A particle in a floor plan of 15 rectangles

A B · · ·
C D E F ·
G H I J K
L M N O ·

The columns are 2, 2, 2, 4 and 1 wide, and the rows, from the top, 2, 2, 2 and 1 high. Bound the lowest eigenvalue λ of the continuum −∇² in the lettered region, with ψ = 0 on its walls. Which shared edges matter most to the lower bound?

Bounds are rounded outwards (lower ones down, upper ones up). Gaps, losses and percentages come from the printed bounds.

Enlarging the region lowers λ, so the enclosing 11×7 box gives λ ≥ π²(1/121 + 1/49) ≥ 0.2829. Rounding it into a disc of the same area 60 also lowers it (Faber–Krahn), so λ ≥ 2.4048²π/60 ≥ 0.3028. Along a wall-to-wall chord of length ℓ, the kinetic energy is at least π²/ℓ² per unit probability. Summed over the axis-parallel chords through a point, 1/ℓ² is 1/121 + 1/49 = 170/5929 in G and H; 1/100 + 1/49 = 149/4900 in C, D, L and M; 1/121 + 1/25 = 146/3025 in I and J; 1/100 + 1/25 = 1/20 in E, F, N and O; 1/49 + 1/16 = 65/784 in A and B; 1/121 + 1/4 = 125/484 in K. So λ ≥ 170π²/5929 ≥ 0.2829.

The inscribed 10×5 rectangle CDEFGHIJLMNO gives λ ≤ π²/20 ≤ 0.4935. A better trial state mixes the normalized ground states of two rectangles, each extended by zero: u₁ on CDEFGHIJLMNO (10×5, level 0.4935) and u₂ on ABCDGHLM (4×7, level 0.8183). Where they overlap, (∫uᵢuⱼ, ∫∇uᵢ·∇uⱼ) is (0.391, 0.118) for u₁u₂. These are rounded to the safe side, and ψ = 5u₁ + u₂ has ∫ψ² ≥ 29.91 and ∫|∇ψ|² ≤ 14.3358, so λ ≤ 0.4793.

Hersch's method gives each shared edge its own number p, and adds p∫ψ² over that edge to the energy on one side and −p∫ψ² on the other, which changes nothing in total. Each rectangle then separates into intervals with these Robin coefficients at their ends (∞ at walls), and λ is at least the lowest rectangle's level. The table gives each interval's two coefficients and its ground state, with rounded constants and coordinates measured within the rectangle, and adds up the exact levels, each rounded down.

rectangle | x ends: ground state | y ends: ground state | level ≥
A | (∞, −0.29): sin(0.538x) | (−0.39, ∞): sin(0.397(2−y)) | 0.289 + 0.157 = 0.446
B | (0.29, ∞): sin(0.936(2−x)) | (−0.76, ∞): sinh(0.658(2−y)) | 0.875 − 0.433 = 0.442
C | (∞, −0.31): sin(0.514x) | (0.03, 0.39): cos(0.414y − 0.072) | 0.264 + 0.171 = 0.435
D | (0.31, 0.19): cos(0.477x − 0.58) | (−0.05, 0.76): sin(0.459(2−y) + 0.54) | 0.227 + 0.211 = 0.438
E | (−0.19, 0.14): cosh(0.231(2−x) + 0.70) | (−0.12, ∞): sin(0.701(2−y)) | −0.054 + 0.490 = 0.436
F | (−0.14, ∞): sin(0.275(4−x)) | (−0.23, ∞): sin(0.603(2−y)) | 0.075 + 0.363 = 0.438
G | (∞, −0.37): sin(0.430x) | (0.9, −0.03): sin(0.501y + 0.51) | 0.185 + 0.251 = 0.436
H | (0.37, −0.02): cos(0.367x − 0.79) | (0.89, 0.05): sin(0.553y + 0.56) | 0.134 + 0.305 = 0.439
I | (0.02, 0.18): cos(0.302x − 0.066) | (0.87, 0.12): cos(0.589y − 0.98) | 0.091 + 0.346 = 0.437
J | (−0.18, 1.6): sin(0.151(4−x) + 0.094) | (0.88, 0.23): cos(0.642y − 0.94) | 0.022 + 0.412 = 0.434
K | (−1.6, ∞): sinh(1.43(1−x)) | (∞, ∞): sin(πy/2) | −2.031 + 2.467 = 0.436
L | (∞, −0.4): sin(0.380x) | (∞, −0.9): sin(0.542y) | 0.144 + 0.294 = 0.438
M | (0.4, −0.04): cos(0.362x − 0.83) | (∞, −0.89): sin(0.568y) | 0.131 + 0.322 = 0.453
N | (0.04, 0.12): cos(0.277x − 0.14) | (∞, −0.87): sin(0.616y) | 0.076 + 0.380 = 0.456
O | (−0.12, ∞): sin(0.297(4−x)) | (∞, −0.88): sin(0.593y) | 0.087 + 0.351 = 0.438

Hence λ ≥ 0.434, set by J. Subdividing tightens this. Each row below uses the optimal p on its grid for the lower bound, and Rayleigh–Ritz with piecewise biquadratic functions for the upper one. Graded parts grow as 1:3:5:… from both ends.

parts per side | numbers p | functions | lower | upper | gap/upper | time
1 | 21 | 43 | 0.438 | 0.456 | 3.9% | 7 ms
2 equal | 102 | 205 | 0.4449 | 0.4532 | 1.8% | 20 ms
4 equal | 444 | 889 | 0.4486 | 0.4525 | 0.86% | 40 ms
8 equal | 1848 | 3697 | 0.4505 | 0.4522 | 0.38% | 0.2 s
8 graded | 1848 | 3697 | 0.45116 | 0.45204 | 0.19% | 0.2 s
16 graded | 7536 | 15073 | 0.45175 | 0.45201 | 0.058% | 1.2 s

The certificate's 0.434 closes 88% of the gap between Faber–Krahn's 0.3028 and the upper bound 0.45201.

The undivided rectangles give 0.4386 with optimal p. Here one edge at a time is held at p = 0, a plain Neumann cut, and the others are re-optimized.

edge | size of its best p | λ ≥ | loss
J–O | 0.88 | 0.3544 | 0.0842
I–N | 0.88 | 0.3703 | 0.0683
H–M | 0.90 | 0.3802 | 0.0584
B–D | 0.76 | 0.3937 | 0.0449
G–H | 0.37 | 0.4182 | 0.0204
F–J | 0.23 | 0.4184 | 0.0202
C–D | 0.31 | 0.4224 | 0.0162
J–K | 1.60 | 0.4232 | 0.0154
G–L | 0.90 | 0.4269 | 0.0117
I–J | 0.17 | 0.4292 | 0.0094
D–E | 0.18 | 0.4296 | 0.0090
E–I | 0.13 | 0.4322 | 0.0064
A–C | 0.40 | 0.4333 | 0.0053
A–B | 0.29 | 0.4362 | 0.0024

No other edge costs more than the last row.